A renormalized lower bound for the spin-½ Heisenberg chain with a Dzyaloshinskii–Moriya term

Each site n ∈ ℤ has a spin Sₙ of length ½ (ħ = 1), and

H = Σₙ [Sₙ·Sₙ₊₁ + 0.5 (SᶻₙSˣₙ₊₁ − SˣₙSᶻₙ₊₁)].

Bound the ground-state energy per site, e, by consistent marginals that a matrix-product tensor compresses.

Bounds are rounded outwards (lower ones down, upper ones up). Gaps come from the printed numbers.

Turning every second spin by π about y makes the summand −SˣₙSˣₙ₊₁ + SʸₙSʸₙ₊₁ − SᶻₙSᶻₙ₊₁ − 0.5 SᶻₙSˣₙ₊₁ + 0.5 SˣₙSᶻₙ₊₁, and all below is in that frame. Take the matrix-product state with A(↑) = [[8, −1], [−1, 0]] and A(↓) = [[2, 5], [5, 0]]. On the entries 11, 12, 22 of a symmetric M, its transfer map M → ΣAMAᵀ is [[68, 4, 26], [2, 26, 0], [26, 0, 0]], with leading eigenvalue 76.94. Contracting with the fixed point [[0.747, 0.029], [0.029, 0.253]] (shown rounded) on both sides gives ⟨SˣₙSˣₙ₊₁⟩ = 0.1484, ⟨SʸₙSʸₙ₊₁⟩ = −0.1333, ⟨SᶻₙSᶻₙ₊₁⟩ = 0.1452, ⟨SᶻₙSˣₙ₊₁⟩ = 0.0155 and ⟨SˣₙSᶻₙ₊₁⟩ = 0.0155, so e ≤ −0.4269. Bond dimension χ = 48 gives e ≤ −0.4783. The best product state found has −0.2795, which puts the correlation energy at about 0.1988. Gaps to −0.4783, in brackets below, are fractions of that.

Minimizing the energy over density matrices of a window whose left and right marginals agree gives e ≥ −0.810 on 2 sites (167%), −0.540 on 3 (31%), −0.540 on 4 (31%), −0.505 on 5 (13%), −0.505 on 6 (13%) and −0.493 on 7 (7.4%), the last in 1 s.

Beyond six sites, keep only ω = (1⊗W⊗1)ρ(1⊗W⊗1)ᵀ, of side 4χ², where W sends the inner spins to the product of their matrices: ↑↑ → [[65, −8], [−8, 1]], ↑↓ → [[11, 40], [−2, −5]], ↓↑ → [[11, −2], [40, −5]], ↓↓ → [[29, 10], [10, 25]], and so on. If R and L multiply in one more spin's matrix on the right and on the left, the next length's ω′ ⪰ 0 has tr_right ω′ = (1⊗R)ω(1⊗R)ᵀ and tr_left ω′ = (L⊗1)ω(L⊗1)ᵀ. The true state meets all these conditions whatever the tensor, so each entry below is a lower bound on e. A column ends when it stalls, closes the gap or grows costly. No bound was obtained with χ = 4.

sites | side of ρ | the tensor above | a χ = 3 tensor with energy −0.436
8 | 256 | −0.493 (7.4%), 0.1 s | −0.493 (7.4%), 0.4 s
12 | 4096 | −0.4878 (4.8%), 0.2 s | −0.4850 (3.4%), 1 s
16 | 65536 | −0.4875 (4.6%), 0.3 s | −0.4832 (2.5%), 2 s
24 | 2²⁴ | −0.4875 (4.6%), 0.5 s | −0.4829 (2.3%), 3 s
32 | 2³² | not run | −0.4829 (2.3%), 5 s

Compression leaves a gap of 0.0046 at best in this table, 3.2 times smaller than the 0.0147 of seven full sites. A random χ = 2 tensor gives −0.489 (5.4%) on 12 sites. Altogether −0.4829 ≤ e ≤ −0.4783. The lower bound comes from the table's entry for 32 sites and χ = 3, and the upper from the state with χ = 48, by separate certificates that are not printed.

uncertified mean, in the turned frame | optimum on 32 sites, χ = 3 | a trial state of large χ
SˣₙSˣₙ₊₁ | 0.1343 | 0.1342
SʸₙSʸₙ₊₁ | −0.1441 | −0.1428
SᶻₙSᶻₙ₊₁ | 0.1344 | 0.1342
SᶻₙSˣₙ₊₁ | 0.0699 | 0.0671
SˣₙSᶻₙ₊₁ | −0.0701 | −0.0671